Quantum Max Cut on a triangle-free graph with 10 vertices and 14 edges

On 10 qubits, hᵢⱼ = (1 − SWAPᵢⱼ)/2 projects on a singlet. Bound the top eigenvalue λ of Σ hᵢⱼ over the 14 edges 1–2, 1–6, 2–3, 2–9, 3–4, 3–7, 4–5, 5–6, 5–9, 6–7, 7–8, 7–10, 8–9, 9–10.

Bounds are rounded outwards (lower ones down, upper ones up). Percentages come from the printed bounds, and the share of λ that the matching achieves is rounded down.

Any state's score bounds λ from below. A maximum cut, {1,3,5,8,10} | {2,4,6,7,9}, misses 2–9, 6–7, and scores 12/2 as a product state. Singlets on the matching 1–6, 2–3, 4–5, 7–10, 8–9 leave 1/4 on the other edges, and score 5 + 9/4 = 7.25.

From above, a star of d edges has Σh ≤ (d+1)/2, so the positive parts of 2⟨h⟩ − 1 form a fractional matching. Its dual, yᵢ + yⱼ ≥ 1 with y = 1 on {1,3,5,7,9} (0 elsewhere), gives λ ≤ (14 + 5)/2 = 9.5.

Squares of Hermitian operators are nonnegative, and expand by h² = h and {hᵢⱼ, hᵢₖ} = (hᵢⱼ + hᵢₖ − hⱼₖ)/2. Images are under the 8 symmetries generated by (8 10), (1 4)(2 3)(5 6)(7 9) and (1 4)(2 5)(3 6).
  (3 − 2(h₁,₂ + h₁,₆))² = 9 − 6(h₁,₂ + h₁,₆) − 2h₂,₆, weight 75, 2 images
  (9 − 5(h₁,₂ + h₂,₃) − 3h₂,₉)² = 81 − 45(h₁,₂ + h₂,₃) − 30h₂,₉ − 12.5h₁,₃ − 7.5(h₁,₉ + h₃,₉), weight 10, 4 images
  (10 − 3(h₂,₉ + h₅,₉) − 5(h₈,₉ + h₉,₁₀))² = 100 − 31.5(h₂,₉ + h₅,₉) − 47.5(h₈,₉ + h₉,₁₀) − 4.5h₂,₅ − 7.5(h₂,₈ + h₂,₁₀ + h₅,₈ + h₅,₁₀) − 12.5h₈,₁₀, weight 19, 2 images
The weighted sum is ≥ 0, with constant 2×75×9 + 4×10×81 + 2×19×100 = 8390. Dropping non-edges, each coefficient of −h should reach 900:
  1–2, 1–6, 3–4, 4–5: 75×6 + 10×45 = 900
  2–3, 5–6: 2×10×45 = 900
  2–9, 3–7, 5–9, 6–7: 10×30 + 19×31.5 = 898.5, short by 1.5 each
  7–8, 7–10, 8–9, 9–10: 19×47.5 = 902.5
Since h ≤ 1, λ ≤ (8390 + 6)/900 < 9.3289.

Diagonalization certifies 8.44518 ≤ λ ≤ 8.44519. Measured from the lower end, the stars are 12% off and these squares 10%. At level k of a hierarchy, a semidefinite program finds the best sum of squares of degree-k polynomials in Paulis or swaps:
  Pauli level 1 (14 moments): λ ≤ 11.7501, 39% off
  swap level 1 (142 moments): λ ≤ 8.6193, 2.1% off
  Pauli level 2 (142 moments, 0.1 s): λ ≤ 8.4879, 0.51% off
  swap level 1 plus products of two edges (379 moments, 0.3 s): λ ≤ 8.44519, <0.001% off

Uncertified ⟨h⟩ at swap level 1 (in brackets, the top eigenstate), for one edge of each symmetry class: 0.70 (0.70) on 1–2, 0.67 (0.70) on 2–3, 0.44 (0.32) on 2–9, 0.68 (0.73) on 7–8. The relaxation puts 12.010 on the 36 pairs within {1…9}, where a total spin ≥ 1/2 allows (9 − 1)(9 + 3)/8 = 12. That constraint with its symmetry images gains almost nothing.

Total spin 5 scores 0. For each lower total spin S, the top eigenvalue, and its bound from swap level 1 with ⟨hS²⟩ = S(S+1)⟨h⟩ imposed:
  S = 4, irrep [9,1], dimension 10 − 1 = 9: x/2 ≈ 2.855, where x³ − 10x² + 28x − 20 = 0; bound 2.902
  S = 3, irrep [8,2], dimension 45 − 10 = 35: 5.372; bound 5.530
  S = 2, irrep [7,3], dimension 120 − 45 = 75: 6.921; bound 7.326
  S = 1, irrep [6,4], dimension 210 − 120 = 90: 8.062; bound 8.364
  S = 0, irrep [5,5], dimension 252 − 210 = 42: 8.445; bound 8.524
Only S = 0 has a bound reaching λ.

By the printed squares alone, the matching achieves 7.25/9.3289 ≥ 77.7% of λ.